The magnetization curve of the spin-½ Heisenberg ladder with decorated rungs

Each cell n ∈ ℤ has spins aₙ, bₙ and cₙ of length ½ (ħ = 1), and

H = H₀ − h Sᶻ_total, with H₀ = Σₙ [aₙ·aₙ₊₁ + cₙ·cₙ₊₁ + 1.5 (aₙ·bₙ + bₙ·cₙ)].

Bound M, the ground state's Sᶻ per cell, for h ≥ 0.

Bounds on energies, M and h are rounded outwards (lower ones down, upper ones up). Widths come from the printed bounds.

Let e(h) be the ground-state energy per cell. At h = 2.1, the translates of

K = a₂·a₃ + c₁·c₂ + 1.5 a₂·b₂ + 1.5 b₂·c₂ − 1.5 aᶻ₂ − 0.6 aᶻ₃ − 2.1 bᶻ₂ − 0.5 cᶻ₁ − 1.6 cᶻ₂

add up to H. The lowest sectors of K begin at −2.220 for total Sᶻ = −½ (10 states), −2.9193 for ½ (10), −2.700 for 3/2 (5) and −1.9 for 5/2 (1). So e(2.1) ≥ −2.920.

Below, L ≤ e comes in the same way from clusters of up to ten spins, with the best added operator that cancels between translates. These are separate certificates, which are not printed, and L(2.1) = −2.604 improves on the bound from K. A matrix-product state with ⟨H₀⟩ ≤ ε and magnetization m (both rounded safely) gives e ≤ U = ε − hm, rounded up. Reversing all spins shows that M ≥ 0 for h > 0. A ground state at h is a trial state at h′, so (h′ − h)M ≤ U(h) − L(h′), and the best h′ on each side gives the last column. A cluster certificate proves M = 1.5 for h > 3.357.

h | ε | m | U | L | proved M
0 | −1.9954 | 0 | −1.9954 | −2.049 | within ±0.12
0.3 | −1.988 | 0.047 | −2.0021 | −2.051 | 0 to 0.19
0.6 | −1.9586 | 0.1112 | −2.0253 | −2.067 | 0 to 0.26
0.9 | −1.8907 | 0.2007 | −2.0713 | −2.111 | 0.03 to 0.37
1.2 | −1.7633 | 0.3213 | −2.1488 | −2.181 | 0.13 to 0.50
1.5 | −1.5201 | 0.5 | −2.2701 | −2.298 | 0.29 to 0.56
1.8 | −1.5201 | 0.5 | −2.4201 | −2.447 | 0.40 to 0.62
2.1 | −1.3517 | 0.5819 | −2.5736 | −2.604 | 0.45 to 0.81
2.4 | −0.9579 | 0.7573 | −2.7754 | −2.816 | 0.57 to 0.98
2.7 | −0.5242 | 0.9273 | −3.0279 | −3.072 | 0.70 to 1.11
3 | 0.0244 | 1.1195 | −3.3341 | −3.358 | 0.87 to 1.28
3.3 | 0.8202 | 1.3711 | −3.7044 | −3.717 | 1.15 to 1.49
3.6 | 1.25 | 1.5 | −4.15 | −4.15 | 1.5

The trial states stay at m ≈ 1/2 (1/3 of saturation) from h = 1.5 to 1.8, but with U − L up to 0.0279 there, M is held only loosely. The trial state at h = 1.5 has, averaged over n, ⟨aᶻₙ⟩ = 0.188, ⟨bᶻₙ⟩ = 0.124, ⟨cᶻₙ⟩ = 0.188, ⟨aₙ·aₙ₊₁⟩ = −0.192, ⟨cₙ·cₙ₊₁⟩ = −0.192, ⟨aₙ·bₙ⟩ = −0.379 and ⟨bₙ·cₙ⟩ = −0.379.

At h = 1.8, the rows 1.5 and 2.1 give (−2.298 + 2.4201)/0.3 ≤ M ≤ (−2.4201 + 2.604)/0.3. That interval depends on the cluster (a run of sites in the order a₁, b₁, c₁, a₂, …) as follows. The row c₁…a₃ beats the −2.920 of K on the same cluster, because K has only simple weights and no other added operator.

best of up to three clusters of each length, by the sum of both L | L(1.5) | L(2.1) | M(1.8) | width, as a part of saturation | time
c₁…a₃ | −2.68 | −2.909 | 0 to 1.5 | 100% | 0.1 s
a₁…c₂ | −2.568 | −2.868 | 0 to 1.493 | 99.5% | 0.1 s
a₁…a₃ | −2.42 | −2.742 | 0.0003 to 1.08 | 72% | 0.3 s
c₁…a₄ | −2.322 | −2.645 | 0.32 to 0.75 | 29% | 0.5 s
b₁…a₄ | −2.313 | −2.617 | 0.35 to 0.66 | 21% | 2 s
first table (up to 10 spins) | −2.298 | −2.604 | 0.40 to 0.62 | 15% | 10 s

The rounded table can't prove an exactly flat plateau, but it limits how wide one can be. A state of magnetization M has ⟨H₀⟩ ≥ L + hM for every row of the first table. To be a ground state it must lie at or below every trial energy, which is possible only between the fields listed here for chosen values of M.

M | ⟨H₀⟩ ≥ | lowest h | highest h
0 | −2.049 | 0 | (−1.8907 + 2.049)/0.2007 ≤ 0.79
1/2 | −1.547 | (−1.547 + 1.7633)/(0.5 − 0.3213) ≥ 1.21 | (−0.9579 + 1.547)/(0.7573 − 0.5) ≤ 2.29
1 | −0.358 | (−0.358 + 0.9579)/(1 − 0.7573) ≥ 2.47 | (0.8202 + 0.358)/(1.3711 − 1) ≤ 3.18